A one-dimensional mixture of two Bose gases with contact repulsion

Spinless particles fill an infinite line, with ħ = 1, total density 1 and pair potentials λc δ(x − x′). We bound the ground-state energy per particle, E, at λ = 0.05, 0.1, 0.5 and 10.

Species | Density | Mass | c with A | c with B
A (boson) | 0.5 | 1 | 4 | 3
B (boson) | 0.5 | 1.25 | 3 | 5

Bounds on E and e(γ) are rounded outwards (lower ones down, upper ones up). Gaps come from the printed numbers.

A Lieb–Liniger gas of density n, inverse mass μ and coupling g has the energy density μn³e(γ)/2, with γ = g/(μn). Here e rises from γ at weak coupling to π²/3, and is enclosed from its integral equation, at the unrounded γ. The lowest state of any symmetry is bosonic, so this is a lower bound for any set of species that share μ and g. Split H into such pieces, where the μ's of those that hold a species add to at most its 1/mass, and the g's of those that hold a pair to at most its λc. The pieces' energies add to a lower bound.

λ | Piece | n | μ | g | γ | e(γ) ≥ | Energy
0.05 | AB | 1 | 0.6 | 0.15 | 0.250 | 0.20097 | 0.060291
0.05 | A | 0.5 | 0.4 | 0.05 | 0.250 | 0.20097 | 0.005024
0.05 | B | 0.5 | 0.2 | 0.1 | 1.00 | 0.63914 | 0.007989
So E ≥ 0.07330.
0.1 | AB | 1 | 0.62 | 0.3 | 0.484 | 0.35603 | 0.11037
0.1 | A | 0.5 | 0.38 | 0.1 | 0.526 | 0.38201 | 0.00907
0.1 | B | 0.5 | 0.18 | 0.2 | 2.22 | 1.1249 | 0.01266
So E ≥ 0.1321.
0.5 | AB | 1 | 0.71 | 1.5 | 2.11 | 1.088 | 0.3862
0.5 | A | 0.5 | 0.29 | 0.5 | 3.45 | 1.463 | 0.0265
0.5 | B | 0.5 | 0.09 | 1 | 22.2 | 2.773 | 0.0156
So E ≥ 0.428.
10 | AB | 1 | 0.8 | 30 | 37.5 | 2.966 | 1.1864
10 | A | 0.5 | 0.2 | 10 | 100 | 3.162 | 0.0395
So E ≥ 1.225. Unused coupling: BB 20.

From above, a group of species shares one Lieb–Liniger wavefunction, with μ averaged over its particles and g over its pairs. Groups that overlap are independent, and add the mean field λc n n′ for each two of their species.

λ | Group | n | μ | g | γ | e(γ) ≤ | Energy
0.05 | AB | 1 | 0.9 | 3/16 | 0.208 | 0.1708 | 0.076860
So E ≤ 0.07686.
0.1 | AB | 1 | 0.9 | 0.375 | 0.417 | 0.3137 | 0.14117
So E ≤ 0.1412.
0.5 | AB | 1 | 0.9 | 1.875 | 2.08 | 1.080 | 0.4860
So E ≤ 0.486.
10 | AB | 1 | 0.9 | 37.5 | 41.7 | 2.997 | 1.3487
So E ≤ 1.349.

Method | λ = 0.05 | λ = 0.1 | λ = 0.5 | λ = 10
E ≥, pieces of one species (0.02 s per λ) | 0.04094 | 0.0713 | 0.196 | 0.355
E ≥, pieces of up to two species (0.02 s) | 0.07330 | 0.1321 | 0.428 | 1.225
E ≤, all independent | 0.07845 | 0.1464 | 0.572 | 7.856
E ≤, one group | 0.07686 | 0.1412 | 0.486 | 1.349
E ≤, all apart | 0.08986 | 0.1635 | 0.539 | 1.362
E ≤, best grouping | 0.07686 | 0.1412 | 0.486 | 1.349
best gap/upper bound | 4.6% | 6.4% | 12% | 9.2%